23 free fermions in a polyomino of 16 squares

· · A B C
· · D E F
G H I J ·
K L M N ·
O P · · ·

A to P are unit squares. Spinless fermions fill the lowest 23 levels λₙ of the continuum −∇² in their union, which has hard walls. Bound each level and the total energy. Which level is sin πx sin πy?

Bounds are rounded outwards (lower ones down, upper ones up). Gaps and percentages come from the printed bounds.

With area 16, the Li–Yau bound on the sum is 2π×23²/16 ≥ 207.7. Cutting the region into rectangles, and freeing each side that isn't entirely wall, lowers every level. A rectangle's levels are π² times the sum of (half-waves/length)² along x and y:

piece | size | hard on | levels/π²
ABCDEF | 3×2 | left, right, top | (1/3)² + (1/4)² = 25/144; (2/3)² + (1/4)² = 73/144; (1/3)² + (3/4)² = 97/144; (2/3)² + (3/4)² = 145/144; 1 + (1/4)² = 17/16; 1 + (3/4)² = 25/16; (1/3)² + (5/4)² = 241/144; (4/3)² + (1/4)² = 265/144; (2/3)² + (5/4)² = 289/144; too high: (4/3)² + (3/4)² = 337/144
GHKLOP | 2×3 | left, bottom, top | (1/4)² + (1/3)² = 25/144; (1/4)² + (2/3)² = 73/144; (3/4)² + (1/3)² = 97/144; (3/4)² + (2/3)² = 145/144; (1/4)² + 1 = 17/16; (3/4)² + 1 = 25/16; (5/4)² + (1/3)² = 241/144; (1/4)² + (4/3)² = 265/144; (5/4)² + (2/3)² = 289/144; too high: (3/4)² + (4/3)² = 337/144
IJMN | 2×2 | right, bottom | (1/4)² + (1/4)² = 1/8; (1/4)² + (3/4)² = 5/8; (3/4)² + (1/4)² = 5/8; (3/4)² + (3/4)² = 9/8; (1/4)² + (5/4)² = 13/8; (5/4)² + (1/4)² = 13/8; too high: (3/4)² + (5/4)² = 17/8

Hard partitions raise every level:

piece | size | levels/π²
ABDEIJMN | 2×4 | (1/2)² + (1/4)² = 5/16; (1/2)² + (1/2)² = 1/2; (1/2)² + (3/4)² = 13/16; 1 + (1/4)² = 17/16; (1/2)² + 1 = 5/4; 1 + (1/2)² = 5/4; 1 + (3/4)² = 25/16; (1/2)² + (5/4)² = 29/16; 1 + 1 = 2; (3/2)² + (1/4)² = 37/16; (1/2)² + (3/2)² = 5/2; (3/2)² + (1/2)² = 5/2; 1 + (5/4)² = 41/16; too high: (3/2)² + (3/4)² = 45/16
CF | 1×2 | 1 + (1/2)² = 5/4; 1 + 1 = 2; too high: 1 + (3/2)² = 13/4
GHKLOP | 2×3 | (1/2)² + (1/3)² = 13/36; (1/2)² + (2/3)² = 25/36; 1 + (1/3)² = 10/9; (1/2)² + 1 = 5/4; 1 + (2/3)² = 13/9; 1 + 1 = 2; (1/2)² + (4/3)² = 73/36; (3/2)² + (1/3)² = 85/36; too high: (3/2)² + (2/3)² = 97/36

Crouzeix–Raviart levels μₙ on triangles of diameter at most h give 1/λₙ ≤ 1/μₙ + (0.1893h)² (Liu). This proves λ₂₉ ≥ 28.5, which lets the Lehmann–Goerisch method turn 28 piecewise polynomial Ritz functions into lower bounds. Level by level, there are four lower bounds and two upper ones:

n | ≥ cut | ≥ enclosing 5×5 box | ≥ Liu | ≥ Lehmann | ≤ Ritz | ≤ partitioned
1 | 1.23 | 0.78 | 2.09 | 2.1103 | 2.1104 | 3.09
2 | 1.71 | 1.97 | 2.81 | 2.8285 | 2.8286 | 3.57
3 | 1.71 | 1.97 | 3.92 | 3.9438 | 3.9439 | 4.94
4 | 5.00 | 3.15 | 6.01 | 6.0439 | 6.0440 | 6.86
5 | 5.00 | 3.94 | 6.33 | 6.3824 | 6.3825 | 8.02
6 | 6.16 | 3.94 | 7.22 | 7.2886 | 7.2887 | 10.49
7 | 6.16 | 5.13 | 8.03 | 8.1078 | 8.1080 | 10.97
8 | 6.64 | 5.13 | 9.51 | 9.6377 | 9.6378 | 12.34
9 | 6.64 | 6.71 | 11.29 | 11.3961 | 11.3962 | 12.34
10 | 9.93 | 6.71 | 11.45 | 11.5842 | 11.5843 | 12.34
11 | 9.93 | 7.10 | 11.92 | 12.0466 | 12.0468 | 12.34
12 | 10.48 | 7.89 | 12.87 | 13.0393 | 13.0395 | 14.26
13 | 10.48 | 7.89 | 13.39 | 13.5830 | 13.5832 | 15.43
14 | 11.10 | 9.86 | 14.25 | 14.4546 | 14.4548 | 17.89
15 | 15.42 | 9.86 | 17.08 | 17.3594 | 17.3596 | 19.74
16 | 15.42 | 10.26 | 17.26 | 17.5564 | 17.5569 | 19.74
17 | 16.03 | 10.26 | 17.42 | 17.6893 | 17.6898 | 19.74
18 | 16.03 | 11.44 | 19.25 | 19.5697 | 19.5707 | 20.02
19 | 16.51 | 11.44 | 19.35 | 19.6710 | 19.6721 | 22.83
20 | 16.51 | 12.63 | 19.35 | 19.7391 | 19.7393 | 23.31
21 | 18.16 | 13.42 | 21.44 | 21.8990 | 21.9006 | 24.68
22 | 18.16 | 13.42 | 22.42 | 22.9065 | 22.9089 | 24.68
23 | 19.80 | 14.60 | 23.29 | 23.8236 | 23.8278 | 25.30

Below, bracketing sums the cut and partitioned columns, and the finer Liu row and the last row sum theirs. The other rows are separate runs. Rows with a polynomial degree use Lehmann–Goerisch and Ritz, on meshes that are plain or graded towards the re-entrant corners. Liu's totals are compared with the last upper bound.

method | size | total ≥ | total ≤ | gap/upper | time
bracketing | 3 and 3 pieces | 244 | 345 | 29% | –
Liu, h = 0.50 | 364 edges | 243.9 | – | 19% | 0.1 s
Liu, h = 0.13 | 6064 edges | 297.9 | – | 1.6% | 1.1 s
degree 2 | 109 functions | no bound, as Ritz value 28 is 32.79 | 331.5 | – | 10 ms
degree 3 | 259 functions | 281 | 305 | 7.9% | 50 ms
degree 3, graded | 565 functions | 290 | 304 | 4.6% | 90 ms
degree 5, graded | 2491 functions | 302.660 | 302.675 | 0.0050% | 0.4 s

The function sin πx sin πy vanishes on every grid line, so 2π² = 19.739… is an exact level. Only the enclosure of λ₂₀ contains it, so it is that level, and simple. It has 16 nodal domains, where Courant's theorem allows 20.